³⁷Cl in the d5/2–s1/2–d3/2 shell model with a Gaussian force, spin 5/2

³⁷Cl is modelled as nine protons outside an inert ²⁸O core, in the finite basis of the orbits 0d5/2, 1s1/2 and 0d3/2 at ε = 0, 3.5 and 6 MeV. They interact only through the force v exp(−r₁₂²/(0.6 b)²), for oscillator orbitals of length b, with v = −48 MeV in spin singlets and 24 MeV in triplets. Bound E, the lowest of the 10 levels with spin I = 5/2.

Bounds are rounded outwards (lower ones down, upper ones up). Gaps come from the printed numbers, and each set of other percentages is rounded to sum to 100%, counting any unlisted rest.

Diagonal elements of the interaction V, in MeV:
d5/2–d5/2, J = 0, 2, 4: −1.52, −0.29, −0.13
d5/2–s1/2, J = 2, 3: −0.50, 0.17
d5/2–d3/2, J = 1…4: 0.31, −0.03, 0.11, −0.85
s1/2–s1/2, J = 0: −1.35
s1/2–d3/2, J = 1, 2: 0.17, −0.28
d3/2–d3/2, J = 0, 2: −0.91, −0.16
Between J = 0 pairs in d5/2, s1/2, d3/2, V ≈ [−1.52, −0.53, −1.49; −0.53, −1.35, −0.43; −1.49, −0.43, −0.91].

Average over all determinants of (d5/2)⁶ (s1/2)² (d3/2)¹. Pair counts times means of the unrounded V are 15·(−0.275) for d5/2–d5/2, 12·(−0.111) for d5/2–s1/2, 6·(−0.255) for d5/2–d3/2, 1·(−1.346) for s1/2–s1/2 and 2·(−0.111) for s1/2–d3/2. With Σε = 13, this centroid, taken without regard to spin, is 4.45.

H is the sum over 36 pairs of V + (ε₁ + ε₂)/8, whose lowest eigenvalues are at least −2.510 (J = 0), −1.016 (J = 2), −0.595 (J = 4) and −0.262 (J = 0). So E ≥ 36·(−2.510) ≥ −90.36. By Sasaki's bound one pair state holds at most (9 − 1)/2 = 4 pairs, so filling the multiplets gives E ≥ 4·(−2.510) + 20·(−1.016) + 12·(−0.595) ≥ −37.50.

Minimizing ⟨H⟩ over two-body density matrices that obey necessary conditions gives a lower bound. Coupled to good angular momentum, the matrix has 30 entries, with ⟨I²⟩ = 35/4 (which fixes the spin only on average). D, Q and G require ⟨O†O⟩ ≥ 0 for O = aa, a†a† and a†a, and T1 and T2 require ⟨O†O + OO†⟩ ≥ 0 for a†a†a† and a†a†a, in blocks labelled by the rank of O. Where a row's optimum clearly violates a block not yet imposed, one is named.
conditions | blocks, largest size | E ≥ | gap | violated eigenvalue | time
D | 5, 5 | −48.24 | 1827% | G(1): −5.4 | 10 ms
DQ | 10, 5 | 4.84 | 69% | G(1): −0.16 | 20 ms
DG | 11, 8 | 4.30 | 87% | Q(0): −0.16 | 50 ms
DQG | 16, 8 | 5.51 | 47% | T2(1/2): −0.013 | 40 ms
+T1 | 22, 10 | 5.52 | 47% | T2(1/2): −0.012 | 60 ms
+T2 | 29, 32 | 5.55 | 46% | – | 0.2 s
From above, diagonalization (22 states, 8 ms) gives 6.93. So 5.55 ≤ E ≤ 6.93 MeV, with the lower bound from the +T2 row, whose own certificate isn't printed. Gaps to that upper bound are shares of 3.02 MeV, the depth of V's lowest eigenvalue.

In the trial state, the DQG certificate's squares make up its gap of 1.42 MeV (G 64%, Q 35%, D 1%). Of its 6 G blocks, these matter most. Listed, from unrounded values, are the lowest eigenvalue at the DQ optimum, the MeV lost if the block is dropped, its squares' value in the trial state, and the main transitions in its leading square.
block | eigenvalue | loss | value | transitions
(1) | −0.16 | 0.62 | 0.72 | 88% d3/2→d5/2, 8% s1/2→s1/2
(2) | −0.02 | 0.0062 | 0.19 | 86% d3/2→d5/2, 11% d3/2→s1/2

The orbits' occupations (uncertified), and the number of pairs in the fullest J = 0 state:
optimum | d5/2 | s1/2 | d3/2 | pairs
DQ | 5.77 | 1.83 | 1.40 | 0.96
DQG | 5.73 | 1.96 | 1.31 | 0.99
+T1 | 5.73 | 1.96 | 1.31 | 0.99
+T2 | 5.74 | 1.97 | 1.30 | 0.98
diagonalization | 5.98 | 1.00 | 2.02 | 0.99

With ⟨H⟩ ≤ 6.93 added, the last rung proves that the lowest state has, on average, 5.27 to 6.00 nucleons in d5/2, 0.98 to 2.00 in s1/2 and 1.23 to 2.12 in d3/2.